Bounds along a uniform stretch of HeH₃³⁺ (line)

Two electrons move in the continuum around fixed nuclei: He, H(1), H(2) and H(3) lie on a line in that order, with spacing R. In atomic units Ĥ = h₁ + h₂ + 1/r₁₂ + 6.1666…/R, with h = −∇²/2 − 2/r_He − 1/r_H(1) − 1/r_H(2) − 1/r_H(3), and the last term of Ĥ is the Coulomb energy among the centres. A third electron is also added, with its own h and repulsions. The point group is C∞v, of whose rotations about the z axis only multiples of 45° are used to sort the states. Enclose the lowest singlet, triplet, doublet and quartet at R = 1, 1.5 and 3, and the two-electron levels between those sizes.

Bounds are rounded outwards (lower ones down, upper ones up), with the tangents' coefficients rounded up. Gaps come from the printed numbers.

Certified lower bounds on the lowest few levels of h are:

R | 1σ | 2σ | 3σ | 4σ | 1π
1 | −4.017 | −3.050 | −2.064 | −1.534 | −1.926
1.5 | −3.2941 | −2.5122 | −1.9570 | −1.3396 | −1.5985
3 | −2.6337 | −1.6664 | −1.4645 | −1.1886 | −1.1151

The electrons' repulsion is positive, so filling those levels gives a lower bound, called bare. Bazley's bound restores part of the repulsion, by the Cauchy–Schwarz inequality 1/r₁₂ ≥ (Q r₁₂ Q)⁻¹ on a set Q of orbital pairs. Correlated Gaussians give the upper bound. If that lies below Bazley's bound ρ on the next level of the same symmetry (or a later one, if several are treated together), their residual, weighted by the inverse kinetic energy, gives a third lower bound (Temple and Lehmann). The lowest singlet has no node and so is totally symmetric, while for other spins the lower bounds are taken over every symmetry and Gaussians are tried in the likeliest. The leading configurations' weights are uncertified. These first tables omit the Coulomb energy among the centres, and give in brackets the gap to the upper bound as a share of the trial function's mean electron repulsion W.

R | lowest singlet found | W | bare | Bazley | ρ | best enclosure
1 | ¹Σ⁺ (1σ)² 90%, 1σ 2σ 7% | 0.871 | −8.034 | −7.057 (5.2%) | −6.287 | [−7.0117064, −7.0116210] (0.0098%)
1.5 | ¹Σ⁺ (1σ)² 76%, 1σ 2σ 20% | 0.738 | −6.5882 | −5.6727 (5.4%) | −5.268 | [−5.632647, −5.632487] (0.022%)
3 | ¹Σ⁺ (1σ)² 81%, 1σ 2σ 13% | 0.854 | −5.2674 | −4.2673 (12%) | −4.02 | [−4.1610107, −4.1609169] (0.011%)

R | lowest triplet found | W | bare | Bazley | ρ | best enclosure
1 | ³Σ⁺ 1σ 2σ 98% | 0.515 | −7.067 | −6.531 (1.9%) | −5.558 | [−6.5210584, −6.5209888] (0.014%)
1.5 | ³Σ⁺ 1σ 2σ 95%, 1σ 3σ 4% | 0.384 | −5.8063 | −5.3939 (0.76%) | −4.849 | [−5.391079, −5.390971] (0.028%)
3 | ³Σ⁺ 1σ 2σ 77%, 1σ 3σ 22% | 0.225 | −4.3001 | −4.0289 (11%) | −3.872 | [−4.004900, −4.004617] (0.13%)

R | lowest doublet found | W | bare | Bazley | ρ | best enclosure
1 | ²Σ⁺ | 2.008 | −11.084 | −8.926 (3.9%) | −8.213 | [−8.8628, −8.8481] (0.73%)
1.5 | ²Σ⁺ | 1.604 | −9.1004 | −7.315 (4.2%) | −6.834 | [−7.2664, −7.2480] (1.1%)
3 | ²Σ⁺ | 1.265 | −6.9338 | −5.461 (9.5%) | −5.259 | [−5.3814, −5.3402] (3.3%)

R | lowest quartet found | W | bare | Bazley | ρ | best enclosure
1 | ⁴Σ⁺ | 1.476 | −9.131 | −7.580 (1.6%) | −7.269 | [−7.580, −7.5564] (1.6%)
1.5 | ⁴Σ⁺ | 1.170 | −7.7633 | −6.538 (1.2%) | −6.194 | [−6.538, −6.5237] (1.2%)
3 | ⁴Σ⁺ | 0.700 | −5.7646 | −5.006 (4.6%) | −4.814 | [−4.9989, −4.9740] (3.6%)

R | triplet − singlet with Bazley's bounds | with the best
1 | [0.4806210, 0.5360112] | [0.4905626, 0.4907176]
1.5 | [0.238587, 0.281729] | [0.241408, 0.241676]
3 | [0.1320169, 0.262683] | [0.1560169, 0.1563937]

Scaling lengths by R turns R²Ĥ into a kinetic energy plus R times a fixed potential, so for the total energy R²E is concave. At each size a, adding the centres' unrounded energy gives totals L ≤ E ≤ U. Chords of a²L bound R²E from below, and the trial function, of kinetic energy T, gives the tangent a²T + a(U − T)R from above. U is raised by 0.0001, which covers the rounding of T for R ≥ a/2.

a | singlet [L, U] | T | a²L | tangent | halfway to the next size
1 | [−0.8451, −0.8448] | 3.1213 | −0.8451 | 3.1213 − 3.9661R | E(1.25) ∈ [−1.37, −1.17]
1.5 | [−1.5216, −1.5212] | 2.7228 | −3.4236 | 6.1263 − 6.3660R | E(2.25) ∈ [−2.21, −1.61]
3 | [−2.1055, −2.1052] | 2.7709 | −18.9495 | 24.9381 − 14.6283R | —

a | triplet [L, U] | T | a²L | tangent | halfway to the next size
1 | [−0.3544, −0.3542] | 3.5111 | −0.3544 | 3.5111 − 3.8653R | E(1.25) ∈ [−1.04, −0.84]
1.5 | [−1.2800, −1.2797] | 2.8709 | −2.8800 | 6.4596 − 6.2259R | E(2.25) ∈ [−2.02, −1.49]
3 | [−1.9494, −1.9489] | 2.4935 | −17.5446 | 22.4415 − 13.3272R | —